H₅⁴⁺ as an even chain of five, lowest π state: a lower bound from the local energy of a combination of Slater functions

An electron moves around these fixed nuclei, with positions (x, y, z) in bohr:
  1: charge 1 at (0, 0, −4)
  2: charge 1 at (0, 0, −2)
  3: charge 1 at (0, 0, 0)
  4: charge 1 at (0, 0, 2)
  5: charge 1 at (0, 0, 4)
E is the lowest level that is odd in x. In atomic units, without the constant repulsion between the nuclei, H = −∇²/2 + V, where V is the sum over the nuclei of −(charge)/(distance from the nucleus). The lowest such state is χ = x times a positive function, as it has no nodes beyond those that its symmetry forces. Since ∇²χ = 0, ∇²(χf) = χΔf, where Δf = ∇²f + 2∇χ·∇f/χ.
A variational calculation with many Gaussians gives E ≈ −1.2161 (computed). The task is to prove a lower bound without a basis set.

Terms that are alike share a coefficient, and are written as sums:
  Σ is over all the nuclei
  Σ_A is over nuclei 1 and 5
  Σ_B is over nuclei 2 and 4
  Σ_C is over nucleus 3
  Σ_K is over the pairs (1, 2) and (5, 4), 2.0 apart
  Σ_L is over the pairs (2, 3) and (4, 3), 2.0 apart
Inside a sum, a is the electron's distance from the first nucleus and b from the second. So |∇a| = 1 and Δa = 4/a, and c = ∇a·∇b is the cosine of the angle between the directions to the two nuclei. Also r² = x² + y² + z².

For a positive function P, which may have cusps but no kink across a surface, the local energy of φ = χP is
  W = Hφ/φ = V − ΔP/(2P).
For any state ψ of this symmetry, integration by parts gives ⟨ψ|H − W|ψ⟩ = ∫|∇ψ − ψ∇φ/φ|²/2 ≥ 0, so E ≥ inf W (Barta's inequality). If P is a linear combination of fixed functions, W ≥ a given bound is one linear constraint on the coefficients for each point, so the best bound comes from linear programs, and needs no integrals. Only a few constraints are active. Adding a multiple of f to P changes W at the rate ((V − W)f − Δf/2)/P. The sum of these rates, weighted by the active constraints' Lagrange multipliers, is the rate at which the best bound starts to change, so it gives the coefficient's sign. The exception is an f that outgrows P far away, as a negative coefficient would then make P negative. Limits are for ε → 0⁺. Where W diverges, the constraint is that its leading coefficient is not negative, and the rates are those of that coefficient. The rates use the printed coefficients. Multipliers and optimized values are only computed. The multipliers add up to 1, apart from those where W diverges, and negligible ones are left out. “Proved” means that P > 0 and W ≥ the bound were verified for all configurations by interval arithmetic on boxes, with 1/r as a coordinate far away, and with each pole bounded through its coefficient. Proved bounds are rounded down, and the gaps and their percentages come from the bounds and E as printed.

Far away, W tends to −k²/2 if P falls off as exp(−kr), so the bound can only approach E if k ≤ √(−2E) ≈ 1.56. Start with equal orbitals on all the nuclei, P = Σ(exp(−1.4a)). At a nucleus, W has a pole with coefficient 2.8/P minus the charge. For one nucleus of each kind:
  nucleus 1: P ≈ 1.065, coefficient 1.629
  nucleus 2: P ≈ 1.126, coefficient 1.487
  nucleus 3: P ≈ 1.129, coefficient 1.480
No pole is negative, and E ≥ −1.44 is proved, which leaves a gap of 0.22 to the computed E. W is lowest at (2.4, 0, 0.6), 2.5 from nucleus 3, which is constraint (1).

Each new term comes from a scan of simple ones, with exponents and constants sized from the variational calculation. Every candidate in turn is added, with all the coefficients roughly optimized, and is set aside if that fails or makes them very large. One of the rest is picked by how close its bound comes to the computed E, with a penalty for a long formula. The other candidates shown are sampled afterwards, favouring those that gain, but leaving out any that beat it or nearly tie. Pairs of the candidates shown are tried too, though some may be skipped. A pair is kept only if it looks clearly better than those tried that include the term picked and have no tiny coefficient. The search also tries dropping a term that it added earlier. These tries are reported only when they are adopted.

Round 1. About 80 candidates are tried for a term βf, including these:
  f = Σ_K((a + b) exp(−0.7a − 0.7b)), Δf = Σ_K((4/a − 2.8(a + b)/a + 4/b − 2.8(a + b)/b − 2.8(1 + c) + 0.98(1 + c)(a + b)) exp(−0.7a − 0.7b)). It outgrows P far away, so β ≥ 0.
  f = Σ_K((a² − b²) exp(−2a)), Δf = Σ_K((−16a + 8b²/a + 4a² − 4b² + 8bc) exp(−2a)).
  f = Σ_A(a exp(−1.4a)), Δf = Σ_A((4/a − 8.4 + 1.96a) exp(−1.4a)). It outgrows P far away, so β ≥ 0.
  f = Σ_L((a + b) exp(−0.7a − 0.7b)), Δf = Σ_L((4/a − 2.8(a + b)/a + 4/b − 2.8(a + b)/b − 2.8(1 + c) + 0.98(1 + c)(a + b)) exp(−0.7a − 0.7b)). It outgrows P far away, so β ≥ 0.
  f = Σ_C(a exp(−4a)), Δf = Σ_C((4/a − 24 + 16a) exp(−4a)).
With all the coefficients optimized again:
  f | rate at (1) | best β | bound
  Σ_K((a + b) exp(−0.7a − 0.7b)) | 0.020 | no gain (meaning under about 1% of what is left to gain)
  Σ_K((a² − b²) exp(−2a)) | −0.021 | −0.23 | −1.430
  Σ_A(a exp(−1.4a)) | −0.043 | no gain
  Σ_L((a + b) exp(−0.7a − 0.7b)) | 1.1 | 0.19 | −1.344
  Σ_C(a exp(−4a)) | −0.0070 | −2.4 | −1.422
Keep Σ_L((a + b) exp(−0.7a − 0.7b)), so that P = Σ(exp(−1.4a)) + β Σ_L((a + b) exp(−0.7a − 0.7b)).
With β = 0.19, E ≥ −1.345 is proved, which leaves a gap of 0.13.
At the optimum, the active constraints are:
  (1) (1.1, 0, 1), 1.5 from nuclei 3 and 4: multiplier 0.95
  (2) (0, 0, 1), 1.0 from nuclei 3 and 4: multiplier 0.05

Round 2. About 80 candidates are tried for a term γf, including these:
  f = Σ_L((a − b)² exp(−0.7a − 0.7b)), Δf = Σ_L((8(a − b)/a − 2.8(a − b)²/a − 8(a − b)/b − 2.8(a − b)²/b + 4(1 − c) + 0.98(1 + c)(a − b)²) exp(−0.7a − 0.7b)).
  f = Σ_L(a exp(−1.4b)), Δf = Σ_L((4/a − 5.6a/b + 1.96a − 2.8c) exp(−1.4b)).
  f = Σ_C(exp(−4a)), Δf = Σ_C((16 − 16/a) exp(−4a)).
  f = Σ_A(a exp(−1.4a)).
  f = Σ_L(exp(−1.4b)/(2 + a)), Δf = Σ_L((−5.6/(b(2 + a)) + 1.96/(2 + a) − 4/(a(2 + a)²) + 2.8c/(2 + a)² + 2/(2 + a)³) exp(−1.4b)).
  f = Σ_B(a² exp(−2a)), Δf = Σ_B((10 − 16a + 4a²) exp(−2a)).
  f = Σ_C(a³ exp(−1.4a)), Δf = Σ_C((18a − 14a² + 1.96a³) exp(−1.4a)). It outgrows P far away, so γ ≥ 0.
With all the coefficients optimized again:
  f | rates at (1), (2) | weighted sum | best γ | bound
  Σ_L((a − b)² exp(−0.7a − 0.7b)) | −0.48, −1.2 | −0.52 | −0.17 | −1.281
  Σ_L(a exp(−1.4b)) | −0.073, −0.55 | −0.097 | −0.042 | −1.342
  Σ_C(exp(−4a)) | −0.024, −0.042 | −0.025 | −0.22 | −1.339
  Σ_A(a exp(−1.4a)) | −0.077, −0.10 | −0.078 | no gain
  Σ_L(exp(−1.4b)/(2 + a)) | 0.028, 0.17 | 0.035 | 2.3 | −1.321
  Σ_B(a² exp(−2a)) | 0.052, −0.15 | 0.042 | 0.14 | −1.340
  Σ_C(a³ exp(−1.4a)) | −1.3, −1.7 | −1.3 | no gain
Keep Σ_L((a − b)² exp(−0.7a − 0.7b)), so that P = Σ(exp(−1.4a)) + β Σ_L((a + b) exp(−0.7a − 0.7b)) + γ Σ_L((a − b)² exp(−0.7a − 0.7b)).
With γ = −0.17 and β = 0.36, E ≥ −1.282 is proved, which leaves a gap of 0.066.
At the optimum, the active constraints are:
  (1) (1.8, 0, 2.6), 1.9 from nucleus 4: multiplier 0.76
  (2) (1.2, 0, 0.7), 1.4 from nucleus 3: multiplier 0.22
  (3) (0, 0, 0.9), 0.90 from nucleus 3: multiplier 0.02

Round 3. About 80 candidates are tried for a term δf, including these:
  f = Σ_L((a² − b²) exp(−2a)), Δf = Σ_L((−16a + 8b²/a + 4a² − 4b² + 8bc) exp(−2a)).
  f = Σ_B(exp(−2a)), Δf = Σ_B((4 − 8/a) exp(−2a)).
  f = Σ_K(exp(−1.4a − 0.7b)), Δf = Σ_K((−5.6/a − 2.8/b + 2.45 + 1.96c) exp(−1.4a − 0.7b)).
  f = Σ_L((a² − b²) exp(−4a)), Δf = Σ_L((−32a + 16b²/a + 16a² − 16b² + 16bc) exp(−4a)).
With all the coefficients optimized again:
  f | rates at (1), (2), (3) | weighted sum | best δ | bound
  Σ_L((a² − b²) exp(−2a)) | −0.129, 0.335, 1.14 | −0.0015 | no gain
  Σ_B(exp(−2a)) | −0.031, −0.048, −0.0052 | −0.034 | −0.39 | −1.271
  Σ_K(exp(−1.4a − 0.7b)) | −0.0094, −0.0075, −0.014 | −0.0091 | −0.25 | −1.280
  Σ_L((a² − b²) exp(−4a)) | 0.061, 0.013, 0.25 | 0.054 | 0.040 | −1.280
Keep Σ_B(exp(−2a)), so that P = Σ(exp(−1.4a)) + β Σ_L((a + b) exp(−0.7a − 0.7b)) + γ Σ_L((a − b)² exp(−0.7a − 0.7b)) + δ Σ_B(exp(−2a)).
With δ = −0.39, γ = −0.16 and β = 0.3, E ≥ −1.272 is proved, which leaves a gap of 0.056.
At the optimum, the active constraints are:
  (1) (1.6, 0, 2.6), 1.7 from nucleus 4: multiplier 0.49
  (2) (1.7, 0, 0), 1.7 from nucleus 3: multiplier 0.44
  (3) (0, 0, 1.16), 0.84 from nucleus 4: multiplier 0.07
  (4) (ε, 0, 2), on nucleus 4: the coefficient of 1/ε in W, multiplier 0.0017

Round 4. So far k = 1.4. Try other values in P = Σ(exp(−ka)) + β Σ_L((a + b) exp(−0.5ka − 0.5kb)) + γ Σ_L((a − b)² exp(−0.5ka − 0.5kb)) + δ Σ_B(exp(−2a)), optimizing the coefficients for each:
  k = 1.1: −1.363
  k = 1.2: −1.333
  k = 1.3: −1.301
  k = 1.4: −1.271
  k = 1.5: −1.294
So k stays at 1.4.

Round 5. About 80 candidates are tried for a term ηf, including these:
  f = Σ_A(exp(−1.4a)), Δf = Σ_A((1.96 − 5.6/a) exp(−1.4a)).
  f = Σ_K((a − b)² exp(−0.7a − 0.7b)), Δf = Σ_K((8(a − b)/a − 2.8(a − b)²/a − 8(a − b)/b − 2.8(a − b)²/b + 4(1 − c) + 0.98(1 + c)(a − b)²) exp(−0.7a − 0.7b)).
  f = Σ_A(a³ exp(−1.4a)), Δf = Σ_A((18a − 14a² + 1.96a³) exp(−1.4a)). It outgrows P far away, so η ≥ 0.
  f = Σ_A(a² exp(−4a)), Δf = Σ_A((10 − 32a + 16a²) exp(−4a)).
  f = Σ_L((b − a) exp(−1.4b)), Δf = Σ_L((−4/a + 4/b − 8.4 + 5.6a/b − 1.96a + 1.96b + 2.8c) exp(−1.4b)).
With all the coefficients optimized again:
  f | rates at (1), (2), (3), (4) | weighted sum | best η | bound
  Σ_A(exp(−1.4a)) | −0.034, −0.016, −0.050, −0.084 | −0.027 | −0.55 | −1.261
  Σ_K((a − b)² exp(−0.7a − 0.7b)) | −0.29, −0.056, 0.55, 3.1 | −0.12 | −0.028 | −1.268
  Σ_A(a³ exp(−1.4a)) | −0.44, −0.56, −1.1, −0.74 | −0.54 | no gain
  Σ_A(a² exp(−4a)) | −0.0097, −0.000021, −0.00068, −0.0019 | −0.0048 | −1.0 | −1.268
  Σ_L((b − a) exp(−1.4b)) | 0.061, −0.029, 0.84, 0.16 | 0.076 | 0.018 | −1.270
Keep Σ_A(exp(−1.4a)), so that P = Σ(exp(−1.4a)) + β Σ_L((a + b) exp(−0.7a − 0.7b)) + γ Σ_L((a − b)² exp(−0.7a − 0.7b)) + δ Σ_B(exp(−2a)) + η Σ_A(exp(−1.4a)).
With η = −0.6, δ = −0.4, γ = −0.15 and β = 0.3, E ≥ −1.262 is proved, which leaves a gap of 0.046.
At the optimum, the active constraints are:
  (1) (1.7, 0, 0), 1.7 from nucleus 3: multiplier 0.63
  (2) (1.4, 0, 3), 1.7 from nuclei 4 and 5: multiplier 0.31
  (3) (0, 0, 1.1), 0.90 from nucleus 4: multiplier 0.06
  (4) (ε, 0, 2), on nucleus 4: the coefficient of 1/ε in W, multiplier 0.0053

Round 6. About 80 candidates are tried for a term ζf, including these:
  f = Σ_L((b² − a²) exp(−2b)), Δf = Σ_L((8a²/b − 16b − 4a² + 8ac + 4b²) exp(−2b)).
  f = Σ_A(a exp(−2a)), Δf = Σ_A((4/a − 12 + 4a) exp(−2a)).
  f = Σ_B(exp(−1.4a)), Δf = Σ_B((1.96 − 5.6/a) exp(−1.4a)).
  f = Σ_K(ab exp(−0.7a − 0.7b)), Δf = Σ_K((4a/b + 4b/a − 1.4a(3 + c) − 1.4b(3 + c) + 2c + 0.98ab(1 + c)) exp(−0.7a − 0.7b)). It outgrows P far away, so ζ ≥ 0.
  f = Σ_K(ab exp(−a − b)), Δf = Σ_K((4a/b + 4b/a − 6a − 6b + 2c + 2ab − 2ac − 2bc + 2abc) exp(−a − b)).
  f = Σ_A(a² exp(−1.4a)), Δf = Σ_A((10 − 11.2a + 1.96a²) exp(−1.4a)). It outgrows P far away, so ζ ≥ 0.
  f = Σ_K((a − b)² exp(−0.7a − 0.7b)).
With all the coefficients optimized again:
  f | rates at (1), (2), (3), (4) | weighted sum | best ζ | bound
  Σ_L((b² − a²) exp(−2b)) | 0.21, 0.087, −0.013, 0.22 | 0.16 | 0.034 | −1.256
  Σ_A(a exp(−2a)) | −0.0073, 0.094, −0.026, −0.056 | 0.023 | 0.20 | −1.258
  Σ_B(exp(−1.4a)) | −0.092, 0.058, 0.19, 2.4 | −0.016 | no gain
  Σ_K(ab exp(−0.7a − 0.7b)) | −0.20, 0.068, −0.59, −1.4 | −0.15 | no gain
  Σ_K(ab exp(−a − b)) | −0.048, 0.32, −0.095, −0.77 | 0.059 | 0.020 | −1.260
  Σ_A(a² exp(−1.4a)) | −0.17, 0.070, −0.35, −0.38 | −0.11 | no gain
  Σ_K((a − b)² exp(−0.7a − 0.7b)) | −0.059, −0.75, 0.39, 3.2 | −0.23 | −0.079 | −1.254
Keep Σ_K((a − b)² exp(−0.7a − 0.7b)), so that P = Σ(exp(−1.4a)) + β Σ_L((a + b) exp(−0.7a − 0.7b)) + γ Σ_L((a − b)² exp(−0.7a − 0.7b)) + δ Σ_B(exp(−2a)) + η Σ_A(exp(−1.4a)) + ζ Σ_K((a − b)² exp(−0.7a − 0.7b)).
With ζ = −0.08, η = −0.78, δ = −0.3, γ = −0.2 and β = 0.35, E ≥ −1.255 is proved, which leaves a gap of 0.039.

In all, P = Σ(exp(−1.4a)) + 0.35 Σ_L((a + b) exp(−0.7a − 0.7b)) − 0.2 Σ_L((a − b)² exp(−0.7a − 0.7b)) − 0.3 Σ_B(exp(−2a)) − 0.78 Σ_A(exp(−1.4a)) − 0.08 Σ_K((a − b)² exp(−0.7a − 0.7b))
gives E ≥ −1.255. The gap is 3.2% of the binding energy, −E.